A bulk exciton with Rashba coupling in both bands

In effective atomic units, H = ½p² + ½(σ_xp_y − σ_yp_x) + 0.2(τ_xp_y − τ_yp_x) − 1/r describes the relative motion at zero total momentum, with Pauli matrices σ and τ for the two carriers and no exchange. Enclose E, the lowest level with J_z = L_z + (σ_z + τ_z)/2 = 0, even parity under x → −x combined with σ_xτ_x and odd parity in z, in the 3D continuum.

Bounds are rounded outwards (lower ones down, upper ones up). Gaps and percentages come from the printed numbers.

The mirror parity makes the two helicities equal, so the couplings add. Without the attraction, H₀ has in this sector the lowest band ½p² − √((0.7p_y)² + (0.7p_x)²). Its minimum is at |p| = 0.7, where the energy is E₀ = −0.7²/2 = −0.245. Below, a label (m, spin) stands for its normalized projection on the mirror sector.

Absorbing the coupling into a matrix gauge field costs at most (0.49 + 0.49)/2, so the diamagnetic inequality in z > 0 gives E ≥ −0.125 − 0.49 = −0.615. Giving 0.205p² to the attraction puts its lowest level in this sector, n = 2, at −0.125/0.41. Then the band of H₀ − 0.205p² starts at −0.7²/1.18 = −49/118. Together, E ≥ −0.7202. From above, the trial function r e^(−λr) with nℓ, m, spin = 2p, 0, ↑↓ has ⟨H⟩ = 0.5λ² − 0.5λ, and λ = 0.5 gives E ≤ −0.125.

To prove E ≥ ε, show that H − ε has no negative eigenvalue. For a share t of the kinetic energy, write H − ε = [t(p² + λ²)/2 − 1/r] + W. The bracket is diagonal in the Sturmians, which are Coulomb functions with the common exponent λ and ⟨1/r⟩ = 1. Its entries are tλn − 1, with n = radial nodes + ℓ + 1, so only the first few are negative. If W ≥ 0, then W ≥ WP(PWP)⁻¹PW for any projector P (Aronszajn), and with P on a few Sturmians that leaves a finite matrix. For one function φ, with w = ⟨s, Wφ⟩ on each Sturmian s, the determinant changes sign, so that one negative eigenvalue is lifted, if ⟨φ, Wφ⟩ + Σw²/(tλn − 1) < 0. Sturmians left out of a table have w = 0.

Take t = 0.35, λ = 1.1 and ε = −0.59. Then the band of H₀ − 0.175p² starts at −0.7²/1.3 = −49/130. That is at least ε + tλ²/2 = −0.37825, so W ≥ 0. For the single Sturmian φ with nℓ, m, spin = 2p, 0, ↑↓,
  Wφ = [1.43/r − 0.015 + ½(σ_xp_y − σ_yp_x) + 0.2(τ_xp_y − τ_yp_x)]φ.
The table has each operator's element between s and φ at λ = 1. By scaling, w is their sum with the weights −0.015/1.1 ≈ −0.013636, 0.5 and 0.2, plus 1.43 for s = φ.
s (nℓ, m, spin) | overlap | σ_xp_y − σ_yp_x | τ_xp_y − τ_yp_x | w | tλn − 1 | w²/(tλn − 1)
2p, 0, ↑↓ | 2 | 0 | 0 | 1.403 | −0.23 | −8.558
3p, 0, ↑↓ | −1 | 0 | 0 | 0.01364 | 0.155 | 0.0012
3d, 1, ↓↓ | 0 | −√2 | −√2 | −0.9899 | 0.155 | 6.322
The last column and ⟨φ, Wφ⟩ = 1.403 add up to −0.83 < 0. That lifts the bracket's only negative entry, so E ≥ −0.59.

Now P takes all Sturmians with n ≤ N. The upper bound is Rayleigh–Ritz's in the same shells, with its own λ, and both are checked in interval arithmetic.
N | functions | λ | t | lower | upper | gap/binding | seconds, given λ
2 | 1 | 1.1 | 0.35 | −0.59 | −0.12 | 2.6 | 0.008
3 | 3 | 1 | 0.31 | −0.511 | −0.343 | 0.93 | 0.008
4 | 6 | 0.95 | 0.28 | −0.467 | −0.392 | 0.41 | 0.008
6 | 15 | 0.95 | 0.24 | −0.4327 | −0.4218 | 0.060 | 0.008
8 | 28 | 0.95 | 0.235 | −0.42696 | −0.42589 | 0.0059 | 0.01
11 | 55 | 0.95 | 0.235 | −0.426419 | −0.426393 | 1.4e-4 | 0.02
15 | 105 | 0.95 | 0.235 | −0.42640728 | −0.42640714 | 7.7e-7 | 0.03
The binding energy obeys 0.18140714 ≤ E₀ − E ≤ 0.18140728, and relative gaps use its lower end. The earlier lower bounds fall short of the best upper one by 104% (diamagnetic inequality), 162% (shared kinetic energy) and 90% (one-function projection).

Perturbation theory from −1/8 adds −0.49 (ℓ = 2) at second order. Its total, −0.615, is below the best lower bound by 104% of the binding energy.

Keeping only the lowest angular momenta, at N = 11 and the same λ, with t searched afresh:
max ℓ | its weight in ψ at N = 15 (uncertified) | lower | upper
1 | 0.3409 | −0.59 | −0.12
2 | 0.3672 | −0.509 | −0.350
3 | 0.1689 | −0.467 | −0.395
4 | 0.0818 | −0.443 | −0.4166
5 | 0.0270 | −0.4318 | −0.4227

The best Ritz function's moments (uncertified), with the first trial's in brackets, are ⟨1/r⟩ ≈ 0.324 (0.250), ⟨r⟩ ≈ 3.83 (5.00), ⟨σ_xp_y − σ_yp_x⟩ ≈ −0.756 (0), ⟨τ_xp_y − τ_yp_x⟩ ≈ −0.756 (0) and ⟨σ·τ⟩ ≈ 1.00 (1.00).

Other levels, bounded the same way:
sector | level | lower | upper | level − E ≥ | ≤
J_z = 0, even mirror parity, even in z | 1 | −0.88872 | −0.88871 | −0.46232 | −0.46230
J_z = 0, odd mirror parity, even in z | 1 | −0.58370 | −0.58369 | −0.15730 | −0.15728
J_z = 1, even in z | 1 | −0.78888 | −0.78887 | −0.36248 | −0.36246

The sector's lowest level of H + g(σ_xp_y − σ_yp_x) is concave in g, and its slope is the mean ⟨σ_xp_y − σ_yp_x⟩. So the chords between lower bounds at ±g and E ≤ −0.42640714 enclose that mean.
g | lower at g | lower at −g | mean ≥ | ≤
0.1 | −0.50655920 | −0.35529985 | −0.802 | −0.711
0.01 | −0.43401280 | −0.41889223 | −0.7606 | −0.7514
0.002 | −0.42792115 | −0.42489704 | −0.7571 | −0.7550